Lower bounds from spin-reflection positivity for a complete bipartite graph of 3 and 5 sites in the attractive Hubbard model

The eight sites have one orbital each, and the 15 bonds are 3–4, 1–4, 1–5, 1–6, 1–7, 1–8, 2–4, 2–5, 2–6, 2–7, 2–8, 3–5, 3–6, 3–7 and 3–8. The Hamiltonian is H = −t Σ hᵢⱼ + U Σ nᵢ↑nᵢ↓, where hᵢⱼ = Σσ (c†ᵢσ cⱼσ + h.c.) hops along a bond. Here t = 1 and U = −1, so energies are in units of t.

E(N) is the lowest energy of this finite lattice model with N electrons. We certify E(4) and its even neighbours.

Bounds are rounded outwards (lower ones down, upper ones up), unless marked ≈. Differences and percentages come from the printed numbers.

Every multiplet of 4 electrons has a state with two of each spin. Its amplitudes form a 28×28 matrix W, indexed by the up and down occupations a and b. H acts as L(W) = TW + WT + D∘W, where T is the one-body operator for two spinless fermions, ∘ multiplies entries and D(a, b) = −a·b. So D is minus a Gram matrix.

Replacing a Hermitian W by |W| can't raise that term and changes no other, so some lowest state has W₀ ⪰ 0 (Lieb). If W ≻ 0 and L(W) ⪰ eW, then E(4) tr(W₀W) = tr(W₀L(W)) ≥ e tr(W₀W). This matrix form of Barta's bound needs only 28×28 factorizations for 784 amplitudes. The one-electron levels are ±3.873 and 0 (six times). W = 1 has L(W) = 2T − 2, so the lowest two give e ≈ 2×(−3.873) − 2 = −9.746. The best determinant found gives −8.75143 and a converged Lanczos vector −8.91843. Errors below are measured from the latter, as shares of the correlation energy between the two, 0.16700.

The matrix exp(−βT) is a number-projected BCS state, and multiplying its entries by exp(−gD), a Gutzwiller factor, keeps it positive. With tr W² = 1 and δ = 10⁻⁷ added to the diagonal, the largest e and the Rayleigh quotient bracket E(4) (a dash is below −100):

β | g = 0 | g = 0.05 | g = 0.1 | g = 0.2 | g = 0.3
0.3 | [−9.13, −7.6] | [−9.15, −7.5] | [−9.16, −7.3] | [−9.20, −7.0] | [−9.24, −6.7]
0.5 | [−9.23, −8.69] | [−9.04, −8.62] | [−9.03, −8.55] | [−9.08, −8.35] | [−9.13, −8.12]
0.7 | [−35, −8.890] | [−9.37, −8.874] | [−8.973, −8.844] | [−9.03, −8.74] | [−9.11, −8.59]
1.5 | [–, −8.883] | [−20, −8.905] | [−10.7, −8.9146] | [−8.999, −8.895] | [−9.11, −8.826]
3 | [–, −8.879] | [−22, −8.902] | [−11.6, −8.9137] | [−8.998, −8.898] | [−9.11, −8.832]
10 | [–, −8.879] | [−22, −8.902] | [−11.6, −8.9137] | [−8.998, −8.898] | [−9.11, −8.832]

The best lower bound here, at β = 0.7 and g = 0.1, errs by 33%, and the best upper bound, at β = 1.5 and g = 0.1, by 2.3%. The latter state's own lower bound is worse than that of W = 1. Lanczos vectors grown from W = 1 needn't be positive, so δ is tuned for their lower bounds.

steps | least eigenvalue of W | δ | E(4) ≥ | error | E(4) ≤ | error
4 | 0.004 | 0.003 | −8.933 | 8.7% | −8.9157 | 1.6%

After 8 Lanczos steps, W's eigenvalues begin 0.576, 0.576, 0.288, 0.288 and 0.288. With δ = 10⁻⁷ it proves −8.91844 ≤ E(4) ≤ −8.91843, in <0.01 s. Other sectors go the same way.

N | size of W | free electrons | E(N) ≥ | E(N) ≤ | E(N) − E(N − 2)
2 | 8 | −7.746 | −7.8944 | −7.8943 | –
4 | 28 | −7.746 | −8.9185 | −8.9184 | [−1.0242, −1.0240]
6 | 56 | −7.746 | −9.9343 | −9.9342 | [−1.0159, −1.0157]
8 | 70 | −7.746 | −10.9343 | −10.9342 | [−1.0001, −0.9999]

So at N = 4 the next pair costs 0.0081 to 0.0085 more than the last, against 0.000 for free electrons.